Handy–Bessis bounds for the well exp(2x) + 0.5 exp(x) + 0.5 exp(−x)

A particle on the whole line has H = ½p² + V, with V = exp(2x) + 0.5 exp(x) + 0.5 exp(−x) and ħ = m = 1. Bound the lowest level, E₀.

Bounds, including derived ones, are rounded outwards (lower ones down, upper ones up). Widths and widening factors come from the printed numbers.

In z = eˣ the potential is z² + 0.5z + 0.5z⁻¹, and a prime is d/dx = z d/dz. The lowest state has no node, so μₜ = ∫zᵗψ dx are the moments of a positive measure. For a test function h, (H − E)h = R with
  R = −0.5h″ + (z² + 0.5z + 0.5z⁻¹ − E)h.
At E = E₀, ∫Rψ dx = 0. Taking h = zᵗ for any integer t gives
  μₜ₊₂ + 0.5μₜ₊₁ − [0.5t² + E]μₜ + 0.5μₜ₋₁ = 0
With μ₀ = 1, in terms of E, μ₁ and μ₋₁,
  μ₂ = E − 0.5μ₁ − 0.5μ₋₁
  μ₋₂ = −1 − 2μ₁ + μ₋₁ + 2Eμ₋₁
  μ₃ = −0.5 − 0.5E + 0.75μ₁ + Eμ₁ + 0.25μ₋₁
  μ₋₃ = −6 − 2E − 8μ₁ − 4Eμ₁ + 3μ₋₁ + 10Eμ₋₁ + 4E²μ₋₁

Their Hankel matrix must be positive, also when weighted by z. Where that fails, some h has R > 0, which the integral above forbids at E₀. At E = 1.86,
  h = 100000z² − 400000z + 560000 − 82000z⁻¹ + 5000z⁻² + z⁻³
  h″ = 400000z² − 400000z − 82000z⁻¹ + 20000z⁻² + 9z⁻³
  R = 100000z⁴ − 350000z³ − 26000z² + 1192000z − 1277600 + 476021z⁻¹ − 60299.5z⁻² + 2493.64z⁻³ + 0.5z⁻⁴
R is positive for z > 0, with minimum 2100 at z ≈ 0.562. As h > 0 too, the local energy E + R/h exceeds E, and E₀ > 1.86 (Barta).
At E = 1.9,
  h = 10000z³ + 60000z² − 400000z + 680000 − 116000z⁻¹ + 8000z⁻² − 140z⁻³ + z⁻⁴
  h″ = 90000z³ + 240000z² − 400000z − 116000z⁻¹ + 32000z⁻² − 1260z⁻³ + 16z⁻⁴
  R = 10000z⁵ + 65000z⁴ − 434000z³ + 251000z² + 1214000z − 1542000 + 622260z⁻¹ − 89269z⁻² + 4896.5z⁻³ − 79.9z⁻⁴ + 0.5z⁻⁵
R is positive for z > 0, with minimum 710 at z ≈ 0.547. Also h > 0, so E₀ > 1.9.
At E = 4,
  h = 3000000z³ − 30000000z² + 110000000z − 141000000 + 25000000z⁻¹ − 1400000z⁻² + 30000z⁻³ + z⁻⁴
  h″ = 27000000z³ − 120000000z² + 110000000z + 25000000z⁻¹ − 5600000z⁻² + 270000z⁻³ + 16z⁻⁴
  R = 3000000z⁵ − 28500000z⁴ + 69500000z³ + 95500000z² − 555500000z + 630100000 − 183670000z⁻¹ + 20915001z⁻² − 954999.5z⁻³ + 14988z⁻⁴ + 0.5z⁻⁵
R is positive for z > 0, with minimum 4.6×10⁵ at z ≈ 0.143. Here h changes sign at z ≈ 0.121 and 2.27. Kept only where h < 0, so that hR < 0, the test function is a trial state of energy below E, so E₀ < 4.
The table has the best bounds found as more moments are used, each with an exactly checked h. Diagonalization guides the search for E. The interval's width is relative to the first excitation energy, E₁ − E₀ ≈ 1.73.

moments | matrix size | E₀ | width | seconds
z⁻² to z² | 3 | ≥ 1.48 | — | 0.03
z⁻³ to z³ | 4 | ≥ 1.59 | — | 0.03
z⁻⁴ to z⁴ | 5 | ≥ 1.89 | — | 0.04
z⁻⁵ to z⁵ | 6 | [1.99, 3.78] | 1.0 | 0.07
z⁻⁶ to z⁶ | 7 | [2.09, 2.79] | 0.40 | 0.07
z⁻⁷ to z⁷ | 8 | [2.16, 2.75] | 0.34 | 0.08
z⁻⁸ to z⁸ | 9 | [2.17, 2.52] | 0.20 | 0.09
z⁻¹⁰ to z¹⁰ | 11 | [2.22, 2.42] | 0.12 | 0.1
z⁻¹² to z¹² | 13 | [2.26, 2.365] | 0.061 | 0.2
z⁻¹⁴ to z¹⁴ | 15 | [2.285, 2.342] | 0.033 | 0.3
z⁻¹⁶ to z¹⁶ | 17 | [2.299, 2.330] | 0.018 | 0.3

With moments from z⁻¹² to z¹²: leaving out the matrix weighted by z widens the interval to [1.94, 5.09], by a factor of 30.

Let E* be the lowest level for V = exp(2x) + 0.25 exp(x) + 0.5 exp(−x). With test functions h,
  R = −0.5h″ + (z² + 0.25z + 0.5z⁻¹ − E)h
  μₜ₊₂ + 0.25μₜ₊₁ − [0.5t² + E]μₜ + 0.5μₜ₋₁ = 0
  μ₂ = E − 0.25μ₁ − 0.5μ₋₁
  μ₋₂ = −0.5 − 2μ₁ + μ₋₁ + 2Eμ₋₁
  μ₃ = (−8 − 4E + 9μ₁ + 16Eμ₁ + 2μ₋₁)/16
At E = 1.6,
  h = 10000z² − 50000z + 95000 − 14000z⁻¹ + 1000z⁻² + z⁻³
  h″ = 40000z² − 50000z − 14000z⁻¹ + 4000z⁻² + 9z⁻³
  R = 10000z⁴ − 47500z³ + 46500z² + 119750z − 179500 + 77151z⁻¹ − 10599.75z⁻² + 493.9z⁻³ + 0.5z⁻⁴
R is positive for z > 0, with minimum 1500 at z ≈ 0.581. Also h > 0, so E* > 1.6.
At E = 4,
  h = 5000000z³ − 50000000z² + 180000000z − 214000000 + 37000000z⁻¹ − 2000000z⁻² + 40000z⁻³ + z⁻⁴
  h″ = 45000000z³ − 200000000z² + 180000000z + 37000000z⁻¹ − 8000000z⁻² + 360000z⁻³ + 16z⁻⁴
  R = 5000000z⁵ − 48750000z⁴ + 125000000z³ + 133500000z² − 851500000z + 953250000 − 273960000z⁻¹ + 30510001z⁻² − 1339999.75z⁻³ + 19988z⁻⁴ + 0.5z⁻⁵
R is positive for z > 0, with minimum 3.3×10⁵ at z ≈ 0.143. Here h changes sign at z ≈ 0.119 and 1.88, so E* < 4.
Moments from z⁻¹⁶ to z¹⁶ put E* in [2.153, 2.182], and E* − E₀ in [−0.177, −0.117].